Which solvable potential comes closest to the attractive Hellmann potential?

In the continuum in three dimensions, H = −½∇² + V(r) in atomic units, with V(r) = −(1 + 4e^(−r))/r. With n radial nodes, bound the levels (n = 1, ℓ = 2), (n = 2, ℓ = 1), (n = 0, ℓ = 6) and (n = 2, ℓ = 3) by pointwise comparison with solvable potentials. Errors, in brackets, are relative to the binding energy.

Bounds are rounded outwards (lower ones down, upper ones up). Errors and the gap come from the printed numbers; errors marked "under" are worst cases, rounded up.

Let U be V plus the centrifugal term. If U − W ≥ c everywhere, min–max puts each level above c plus W's level, and U − W ≤ c puts it below. Each c is proved in interval arithmetic, for rounded parameters. Only some of the forms tried are listed. On each side the last is the best, leaving aside any that barely improves on a simpler one. Errors are measured from the middle of the node count's interval.

For n = 1, ℓ = 2, U = −(1 + 4e^(−r))/r + 3/r², and a validated node count gives −0.03287 < E < −0.03286.
- The Kratzer form, W = ½[s(s − 1)/r² − b/r], has the level ½[−b²/(2n + 2s)²]. With s = 2.18 and b = 1.54: W = 1.2862/r² − 0.77/r and U − W ≥ −0.00772, tightest at r ≈ 15. Adding ½[−(1.54/6.36)²] ≈ −0.02932 gives E ≥ −0.0371 (13%).
- The Pöschl–Teller form, W = ½[α²s(s − 1)/sinh²(αr) − α²b(b + 1) sech²(αr)], has the level ½[−α²(b − s − 2n)²] if b > s + 2n. With α = 0.074, s = 1.46 and b = 4.94: W = 0.0018388408/sinh²(0.074r) − 0.0803427768 sech²(0.074r) and U − W ≥ −0.02809, tightest at r ≈ 4.9 and 22. Adding ½[−(0.074·1.48)²] ≈ −0.00600 gives E ≥ −0.0341 (3.8%).
- The oscillator form, W = ½[s(s − 1)/r² + b²r²], has the level ½[b(4n + 2s + 1)]. With s = 3 and b = 0.00612: W = 3/r² + 0.0000187272r² and U − W ≤ −0.05018, tightest at r ≈ 30. Adding ½[0.00612·11] ≈ 0.03366 gives E ≤ −0.0165 (50%).
- Pöschl–Teller, with α = 0.035, s = 3 and b = 10.7: W = 0.003675/sinh²(0.035r) − 0.076678875 sech²(0.035r) and U − W ≤ 0.00023, tightest at r ≈ 22 and ∞. Adding ½[−(0.035·5.7)²] ≈ −0.01990 gives E ≤ −0.0196 (40%).
- Coulomb, with s = 3 and b = 2: W = 3/r² − 1/r and U − W ≤ 0, tightest at r = ∞. Adding ½[−(2/8)²] ≈ −0.03125 gives E ≤ −0.0312 (5.1%).
- From above, the search found no gain from moving s away from 3 in the Coulomb and oscillator forms.
The gap is 8.8%. This is how far the two best curves lie from U:
r | 3.7 | 9 | 20 | 27 | 35
probability inside r | 2% | 15% | 49% | 85% | 98%
Pöschl–Teller, below | 0.00091 | 0.00347 | 0.00022 | 0.00073 | 0.00371
Coulomb, above | 0.02673 | 0.00005 | 4×10⁻¹⁰ | under 10⁻¹² | under 10⁻¹²

For n = 2, ℓ = 1, U = −(1 + 4e^(−r))/r + 1/r², and a validated node count gives −0.04859 < E < −0.04858.
- The Eckart form, W = ½[s(s − 1)α²/sinh²(αr) − bα coth(αr)], has the level ½[−b²/(2n + 2s)² − α²(n + s)²] if b > 2α(n + s)². With α = 0.15, s = 1.35 and b = 4.14: W = 0.005315625/sinh²(0.15r) − 0.3105 coth(0.15r) and U − W ≥ 0.25072, tightest at r ≈ 0.64 and 11. Adding ½[−(4.14/6.7)² − 0.5025²] ≈ −0.31716 gives E ≥ −0.0665 (37%).
- Coulomb, with s = 2 and b = 2: W = 1/r² − 1/r and U − W ≤ 0, tightest at r = ∞. Adding ½[−(2/8)²] ≈ −0.03125 gives E ≤ −0.0312 (36%).

For n = 0, ℓ = 6, U = −(1 + 4e^(−r))/r + 21/r², and a validated node count gives −0.0102040818 < E < −0.0102040816.
- Kratzer, with s = 6.75 and b = 1.87: W = 19.40625/r² − 0.935/r and U − W ≥ −0.0006628, tightest at r ≈ 49. Adding ½[−(1.87/13.5)²] ≈ −0.0095937 gives E ≥ −0.010257 (0.52%).
- Pöschl–Teller, with α = 0.02, s = 4.7 and b = 8.32: W = 0.003478/sinh²(0.02r) − 0.01550848 sech²(0.02r) and U − W ≥ −0.0076307, tightest at r ≈ 35 and 62. Adding ½[−(0.02·3.62)²] ≈ −0.0026209 gives E ≥ −0.010252 (0.47%).
- Oscillator, with s = 7 and b = 0.00242: W = 21/r² + 0.0000029282r² and U − W ≤ −0.02703, tightest at r ≈ 56. Adding ½[0.00242·15] ≈ 0.01815 gives E ≤ −0.0088 (14%).
- Pöschl–Teller, with α = 0.015, s = 7 and b = 16.2: W = 0.004725/sinh²(0.015r) − 0.031347 sech²(0.015r) and U − W ≤ 0.000168, tightest at r ≈ 53. Adding ½[−(0.015·9.2)²] ≈ −0.009522 gives E ≤ −0.00935 (8.4%).
- Coulomb, with s = 7 and b = 2: W = 21/r² − 1/r and U − W ≤ 0, tightest at r = ∞. Adding ½[−(2/14)²] ≈ −0.010204081633 gives E ≤ −0.01020408163 (under 2×10⁻⁶%).

For n = 2, ℓ = 3, U = −(1 + 4e^(−r))/r + 6/r², and a validated node count gives −0.0139110 < E < −0.0139109.
- Pöschl–Teller, with α = 0.036, s = 2.24 and b = 7.92: W = 0.0017998848/sinh²(0.036r) − 0.0457788672 sech²(0.036r) and U − W ≥ −0.013068, tightest at r ≈ 10 and 50. Adding ½[−(0.036·1.68)²] ≈ −0.001829 gives E ≥ −0.01490 (7.1%).
- Kratzer, with s = 3.52 and b = 1.82: W = 4.4352/r² − 0.91/r and U − W ≥ −0.001295, tightest at r ≈ 35. Adding ½[−(1.82/11.04)²] ≈ −0.013589 gives E ≥ −0.01489 (7.0%).
- Oscillator, with s = 4 and b = 0.0016: W = 6/r² + 0.00000128r² and U − W ≤ −0.02051, tightest at r ≈ 73. Adding ½[0.0016·17] ≈ 0.01360 gives E ≤ −0.0069 (50%).
- Pöschl–Teller, with α = 0.015, s = 4 and b = 16.6: W = 0.00135/sinh²(0.015r) − 0.032868 sech²(0.015r) and U − W ≤ 0.00004, tightest at r ≈ 52 and ∞. Adding ½[−(0.015·8.6)²] ≈ −0.00832 gives E ≤ −0.0082 (41%).
- Coulomb, with s = 4 and b = 2: W = 6/r² − 1/r and U − W ≤ 0, tightest at r = ∞. Adding ½[−(2/12)²] ≈ −0.0138889 gives E ≤ −0.013888 (0.16%).

By these comparisons, the step from (n = 2, ℓ = 1) up to (n = 1, ℓ = 2) is between −0.003 and 0.036, which leaves their order open.